Three strictly correlated electrons in a nanocrystal of 15 cubes

In continuous space, the density ρ is constant on unit cubes, listed with their lowest corners: A (1,2,0) 0.15, B (2,0,1) 0.1, C (3,0,1) 0.1, D (1,1,1) 0.2, E (2,1,1) 0.1, F (0,2,1) 0.3, G (1,2,1) 0.2, H (2,2,1) 0.15, J (1,3,1) 0.15, K (2,3,1) 0.1, L (2,0,2) 0.1, M (2,1,2) 0.15, P (0,2,2) 0.75, Q (1,2,2) 0.3, R (2,2,2) 0.15. Pairs at distance d repel with w = 1/d. V is the least mean repulsion of any plan, a joint distribution of the 3 positions with density ρ.

Bounds on V are rounded outwards (lower ones down, upper ones up). Gaps come from the printed numbers.

With ∫rρ = (4.5, 6.7, 5.8) and ∫r²ρ = 38.70, the mean d² of a pair is at most (38.70 − 98.78/3) ≈ 5.77, which would need a fixed centre of mass. As w is falling and convex in d², V ≥ 1.248.

A plan on cell centres becomes a continuous one, with the same distances, when all particles slide together across their cells. This one gives V ≤ 1.556:
probability | cells | d² | repulsion, rounded
0.15 | APR | 5, 5, 4 | 0.4472 + 0.4472 + 0.5000 = 1.3944
0.1 | BFQ | 8, 6, 2 | 0.3536 + 0.4082 + 0.7071 = 1.4689
0.1 | CFQ | 13, 9, 2 | 0.2774 + 0.3333 + 0.7071 = 1.3178
0.05 | DHP | 2, 3, 5 | 0.7071 + 0.5774 + 0.4472 = 1.7317
0.05 | DJP | 4, 3, 3 | 0.5000 + 0.5774 + 0.5774 = 1.6548
0.1 | DKP | 5, 3, 6 | 0.4472 + 0.5774 + 0.4082 = 1.4328
0.05 | EFQ | 5, 3, 2 | 0.4472 + 0.5774 + 0.7071 = 1.7317
0.05 | EJP | 5, 6, 3 | 0.4472 + 0.4082 + 0.5774 = 1.4328
0.05 | FHP | 4, 1, 5 | 0.5000 + 1.0000 + 0.4472 = 1.9472
0.1 | GLP | 6, 2, 8 | 0.4082 + 0.7071 + 0.3536 = 1.4689
0.1 | GMP | 3, 2, 5 | 0.5774 + 0.7071 + 0.4472 = 1.7317
0.05 | HPQ | 5, 2, 1 | 0.4472 + 0.7071 + 1.0000 = 2.1543
0.05 | JMP | 6, 3, 5 | 0.4082 + 0.5774 + 0.4472 = 1.4328

For a lower bound, take any plan and round each coordinate up or down at random, independently and without bias, to a mesh of spacing h. That adds a variance of h²/6 on average, so if w″ ≤ κ the repulsion rises by at most κh²/6 for each pair and axis, or 3κh²/2 in all. Lowering 1/d to (3c² − d²)/(2c³) for d < c makes κ = 2/c³. Whatever the plan, each cell's weight goes equally to its corners, giving node occupations m. So for any potential u on the nodes, the rounded plan costs at least the mesh bound, Σmu + min(repulsion − Σu), minimized over all their configurations. For h = 1 and c = 2.5, with an optimal u rounded:
y = 2, z = 0, x = 1, 2: m = 0.01875, 0.01875; u = 0.29, 0.277
y = 3, z = 0, x = 1, 2: m = 0.01875, 0.01875; u = 0.26, 0.259
y = 0, z = 1, x = 2, 3, 4: m = 0.0125, 0.025, 0.0125; u = 0.177, 0.104, 0
y = 1, z = 1, x = 1, 2, 3, 4: m = 0.025, 0.05, 0.0375, 0.0125; u = 0.369, 0.358, 0.242, 0.072
y = 2, z = 1, x = 0, 1, 2, 3: m = 0.0375, 0.10625, 0.1, 0.03125; u = 0.353, 0.508, 0.481, 0.325
y = 3, z = 1, x = 0, 1, 2, 3: m = 0.0375, 0.1, 0.09375, 0.03125; u = 0.333, 0.465, 0.452, 0.298
y = 4, z = 1, x = 1, 2, 3: m = 0.01875, 0.03125, 0.0125; u = 0.299, 0.296, 0.152
y = 0, z = 2, x = 2, 3, 4: m = 0.025, 0.0375, 0.0125; u = 0.209, 0.134, 0.016
y = 1, z = 2, x = 1, 2, 3, 4: m = 0.025, 0.08125, 0.06875, 0.0125; u = 0.435, 0.421, 0.28, 0.097
y = 2, z = 2, x = 0, 1, 2, 3: m = 0.13125, 0.21875, 0.15625, 0.06875; u = 0.431, 0.591, 0.574, 0.386
y = 3, z = 2, x = 0, 1, 2, 3: m = 0.13125, 0.2125, 0.13125, 0.05; u = 0.399, 0.541, 0.535, 0.36
y = 4, z = 2, x = 1, 2, 3: m = 0.01875, 0.03125, 0.0125; u = 0.364, 0.341, 0.193
y = 0, z = 3, x = 2, 3: m = 0.0125, 0.0125; u = 0.177, 0.104
y = 1, z = 3, x = 2, 3: m = 0.03125, 0.03125; u = 0.343, 0.221
y = 2, z = 3, x = 0, 1, 2, 3: m = 0.09375, 0.13125, 0.075, 0.0375; u = 0.349, 0.487, 0.466, 0.316
y = 3, z = 3, x = 0, 1, 2, 3: m = 0.09375, 0.13125, 0.05625, 0.01875; u = 0.321, 0.461, 0.437, 0.278
Rounded down, Σmu is 1.2536 and the minimum is −0.0679, with particles at (1, 2, 2), (1, 2, 2) and (3, 4, 2).

Finer meshes, with upper bounds from sliding plans across cells of side h (the best of which stands for V in gap/V), give
h | nodes | c | mesh bound | 3κh²/2, rounded up | V ≥ | V ≤ | gap/V | time
1 | 52 | 2.5 | 1.185 | 0.192 | 0.993 | 1.556 | 39% | 0.03 s
1/2 | 243 | 2.1 | 1.310 | 0.081 | 1.229 | 1.429 | 14% | 1 s
None of these lower bounds beats the first one, from the moments.

Averages over the finest plan (uncertified):
one electron in | the others' centre | nearest neighbour
A, around (1.5, 2.5, 0.5) | (1.3, 2.3, 2.5) | 2.0
B, around (2.5, 0.5, 1.5) | (1.2, 2.7, 2.0) | 2.5
C, around (3.5, 0.5, 1.5) | (1.0, 2.5, 2.1) | 3.0
D, around (1.5, 1.5, 1.5) | (1.4, 2.9, 2.1) | 1.8
E, around (2.5, 1.5, 1.5) | (0.9, 2.6, 2.1) | 2.1
F, around (0.5, 2.5, 1.5) | (2.0, 2.0, 2.1) | 1.6
G, around (1.5, 2.5, 1.5) | (1.6, 1.8, 2.3) | 1.7
H, around (2.5, 2.5, 1.5) | (0.9, 2.3, 2.1) | 1.9
J, around (1.5, 3.5, 1.5) | (1.5, 1.8, 2.1) | 1.9
K, around (2.5, 3.5, 1.5) | (1.1, 2.0, 2.1) | 2.1
L, around (2.5, 0.5, 2.5) | (1.2, 2.6, 1.9) | 2.5
M, around (2.5, 1.5, 2.5) | (1.0, 2.6, 1.7) | 2.1
P, around (0.5, 2.5, 2.5) | (2.0, 2.2, 1.7) | 1.8
Q, around (1.5, 2.5, 2.5) | (1.5, 2.0, 1.5) | 1.6
R, around (2.5, 2.5, 2.5) | (0.9, 2.3, 1.7) | 2.0